Replacing the long-range repulsion in the anion of thiophene by a short-range lower bound

The neutral parent is C₄H₄S, with the SMILES c1ccsc1. Its five heavy atoms, numbered in that order, have one π orbital each, and the five bonds are 1–2–3–4–5 and 1–5. The Hamiltonian is H = −t Σ hᵢⱼ + Σ εᵢnᵢ + U Σ nᵢ↑nᵢ↓ + Σ Vᵢⱼ(nᵢ − zᵢ)(nⱼ − zⱼ), where hᵢⱼ = Σσ (c†ᵢσ cⱼσ + h.c.) hops along a bond. Here t = 2.4 eV and U = 11.26 eV. The site energy εᵢ is −8 eV on sulfur 4, and 0 elsewhere. The core charge zᵢ is 2 on atom 4, and 1 elsewhere. The geometry is idealized as flat, with bonds of 1.4 Å and regular rings. The last sum has each pair of atoms once. At r Å apart, Vᵢⱼ is Ohno's form U/√(1 + (Ur/14.4)²) rounded to 0.01 eV, which at the shortest distances gives 7.59 eV at 1.40 Å and 5.54 eV at 2.265 Å.

E₀ is the lowest energy of this finite Pariser–Parr–Pople model with seven π electrons. How much of the repulsion can a short-range model keep, while staying below it as an operator?

Bounds are rounded outwards (lower ones down, upper ones up), and the uniform repulsion W is rounded down. Errors come from the printed numbers, and those marked ≤ are rounded up.

Up to one-body terms the repulsion is ½Σᵢⱼ Vᵢⱼnᵢnⱼ, with Vᵢᵢ = U. Its rows for inequivalent atoms are:
atom 1: 11.26, 7.59, 5.54, 5.54, 7.59
atom 3: 5.54, 7.59, 11.26, 7.59, 5.54
atom 4: 5.54, 5.54, 7.59, 11.26, 7.59

Put xᵢ = nᵢ − ρᵢ, with ρ = (1.19, 1.19, 1.54, 1.54, 1.54) rounded from the symmetry-averaged density of H's numerical ground state, so that Σxᵢ = 0; all eigenvalues below are on such neutral vectors. If V − W is positive semidefinite on them, dropping ½x·(V − W)x can only lower the energy. This is Onsager's argument, and it leaves the repulsion W and a one-body potential. The simpler model's ground state, tried in the full H, also gives an upper bound. A uniform on-site W can be as large as V's least eigenvalue, 2.403 eV. With W = 2.4 eV, the dropped term's mean in H's numerical ground state is spread over V's eigenvectors as follows.

eigenvalue v | ⟨x²⟩ along it | ½(v − 2.4)⟨x²⟩
2.403 (2 modes together) | 1.1235 | 0.002
6.987 (2 modes together) | 0.4862 | 1.115

A small semidefinite program then chooses a W that is positive semidefinite on neutral vectors and makes that mean nearly least, and V − W ⪰ 0 is checked exactly after rounding. An on-site W tuned in the same way gave about the same mean as the uniform one, and is left out. The table has one entry of each symmetry class where W isn't 0.

atom or pair | V | W up to one bond
1 | 11.26 | 5.72
3 | 11.26 | 5.72
4 | 11.26 | 5.72
1–2 | 7.59 | 2.05
1–5 | 7.59 | 2.05
3–4 | 7.59 | 2.05

Each interacting model's energy is certified by Cholesky factorization in every spin sector, in about 0.02 s. The best determinant found gives −3.7399 eV, which is 0.3563 eV above the last row's upper bound. Errors are measured from that bound, as shares of this correlation energy.

W | largest eigenvalue of V − W | dropped term's mean in H's state | Σ⟨nᵢ↑nᵢ↓⟩ in the simpler model | E₀ ≥ | E₀ ≤ | lower bound's error
none (Hartree) | 6.99 | 3.048 | 2.40 | −7.6095 | −2.0392 | 986%
uniform on-site | 4.59 | 1.117 | 2.32 | −5.3474 | −3.9324 | 351%
up to one bond | 0.00 | 0.000 | 2.28 | −4.0963 | −4.0962 | ≤0.03%
all of V | 0.00 | 0.000 | 2.28 | −4.0963 | −4.0962 | –

Cutting V off in the fluctuations x, while keeping the one-body potential, isn't safe. Taking U alone or U and the bonds' Vᵢⱼ as W leaves least eigenvalues of −8.86 and −8.96 eV in V − W, and gives energies of about 1.092 and −4.344 eV, the first of which is above E₀.